Ising network of seven spins with a mode that stretches three bonds

With Pauli matrices X, Y, Z, and no cut-off on the quanta, whose energy is the unit,
H = h + a†a + gV(a + a†), g = 0.5,
h = 0.5(X₁ + X₂ + X₃ + X₄ + X₅ + X₆ + X₇) + Z₁Z₂ + Z₂Z₃ + Z₂Z₇ + Z₃Z₄ + Z₃Z₅ + Z₃Z₆ + Z₄Z₅ + Z₆Z₇,
V = Z₁Z₂ + Z₃Z₆ + Z₄Z₅.
Enclose the lowest energy E.

Bounds are rounded outwards (lower ones down, upper ones up). Gaps come from the printed numbers.

h has the lowest level −7.105. With |A|² = A†A, dropping |a + gV|² leaves h − 0.25V² ≥ −8.800, where
V² = 3 + 2(Z₁Z₂Z₃Z₆ + Z₁Z₂Z₄Z₅ + Z₃Z₄Z₅Z₆).
The bound ignores the commutators
C = [h, V] = −i(Y₁Z₂ + Z₁Y₂ + Y₃Z₆ + Z₃Y₆ + Y₄Z₅ + Z₄Y₅),
D = [V, C] = −2(X₁ + X₂ + X₃ + X₄ + X₅ + X₆),
C†C = 6 + 2(X₁X₂ + X₃X₆ + X₄X₅) + 2(Y₁Z₂Y₃Z₆ + Y₁Z₂Z₃Y₆ + Z₁Y₂Y₃Z₆ + Z₁Y₂Z₃Y₆ + Y₁Z₂Y₄Z₅ + Y₁Z₂Z₄Y₅ + Z₁Y₂Y₄Z₅ + Z₁Y₂Z₄Y₅ + Y₃Y₄Z₅Z₆ + Y₃Z₄Y₅Z₆ + Z₃Y₄Z₅Y₆ + Z₃Z₄Y₅Y₆).

Eigenstates have ⟨[H, Va]⟩ = ⟨(C − V)a − gV²⟩ = 0. Adding cg times this and its adjoint turns the square into |a + g(1 − c)V − gcC|², and leaves h − g²[(1 + c²)V² − c(1 − c)D + c²C†C]. Its lowest level, a lower bound on E for any c, is at least −8.776 at c = 0.03, −8.766 at 0.05, −8.759 at 0.1, −8.778 at 0.15 and −8.823 at 0.2 (near the best of eleven values tried, 60 ms in all). For c = 0.1 the operator is
h − 0.2525V² + 0.0225D − 0.0025C†C = −0.7725 + 0.455(X₁ + X₂ + X₃ + X₄ + X₅ + X₆) + 0.5X₇ − 0.005(X₁X₂ + X₃X₆ + X₄X₅) + Z₁Z₂ + Z₂Z₃ + Z₂Z₇ + Z₃Z₄ + Z₃Z₅ + Z₃Z₆ + Z₄Z₅ + Z₆Z₇ − 0.005(Y₁Z₂Y₃Z₆ + Y₁Z₂Z₃Y₆ + Z₁Y₂Y₃Z₆ + Z₁Y₂Z₃Y₆ + Y₁Z₂Y₄Z₅ + Y₁Z₂Z₄Y₅ + Z₁Y₂Y₄Z₅ + Z₁Y₂Z₄Y₅ + Y₃Y₄Z₅Z₆ + Y₃Z₄Y₅Z₆ + Z₃Y₄Z₅Y₆ + Z₃Z₄Y₅Y₆) − 0.505(Z₁Z₂Z₃Z₆ + Z₁Z₂Z₄Z₅ + Z₃Z₄Z₅Z₆).

The adiabatic bound works with the coordinate q = (a + a†)/2 instead. The zero-point energy of an oscillator of frequency κ gives a†a ≥ (1 − κ²)q² − (1 − κ)/2, and what is left can be minimized at each q. The lowest level of h + qV is concave in q, so it lies above its chords, and its slope is at most 3 in size. At q = −1.75, −1.5, …, 1.75 it is at least −6.647, −6.31, −6.112, −6.051, −6.139, −6.356, −6.68, −7.106, −7.627, −8.222, −8.866, −9.54, −10.233, −10.939, −11.653. With κ = 0.1 the worst piece is −6.703 − 2.824q + 0.99q² − 0.45, at q ≈ 1.426, so E ≥ −9.167. A finer and wider grid gives −9.166 at κ = 0.1, and a coherent state at q = 1.4375 gives E ≤ −8.694.

Ritz gives −7.828 with 1 quantum, −8.239 with 2, −8.601 with 4 and −8.7113 with 8. From below, E ≥ x if every 128×128 pivot Fₙ = h + n − x − (n + 1)g²VFₙ₊₁⁻¹V is positive, where a completed square shows Fₙ ≥ n/2 for large n. With that and Ritz at 24 quanta, E is in [−8.7128784, −8.7128783] (0.4 s). Relative to the shift from h's level (≈ 1.61) the gaps are 5.4% (square), 2.9% (commutator) and 28% (adiabatic).

uncertified means | h | V² | D | C†C
lowest level at c = 0 | −6.82 | 7.92 | 3.75 | 7.98
at c = 0.1 | −6.77 | 8.09 | 3.44 | 8.05
Ritz state, with ⟨a†a⟩ ≈ 2.0 | −6.71 | 8.23 | 3.15 | 8.24

As g varies, with the lower bounds on the left:
g | square | commutator (c) | adiabatic (κ) | E | coherent state
0.125 | −7.185 | −7.179 (0.15) | −7.376 (0.75) | [−7.172, −7.171] | −7.164
0.25 | −7.452 | −7.430 (0.15) | −7.744 (0.45) | [−7.405, −7.404] | −7.380
0.375 | −7.971 | −7.935 (0.1) | −8.307 (0.25) | [−7.893, −7.892] | −7.865
0.5 | −8.800 | −8.759 (0.1) | −9.166 (0.1) | [−8.713, −8.712] | −8.694
0.75 | −11.417 | −11.381 (0.05) | −11.828 (0.05) | [−11.347, −11.346] | −11.340
1 | −15.252 | −15.226 (0.03) | −15.696 (0.05) | [−15.201, −15.200] | −15.197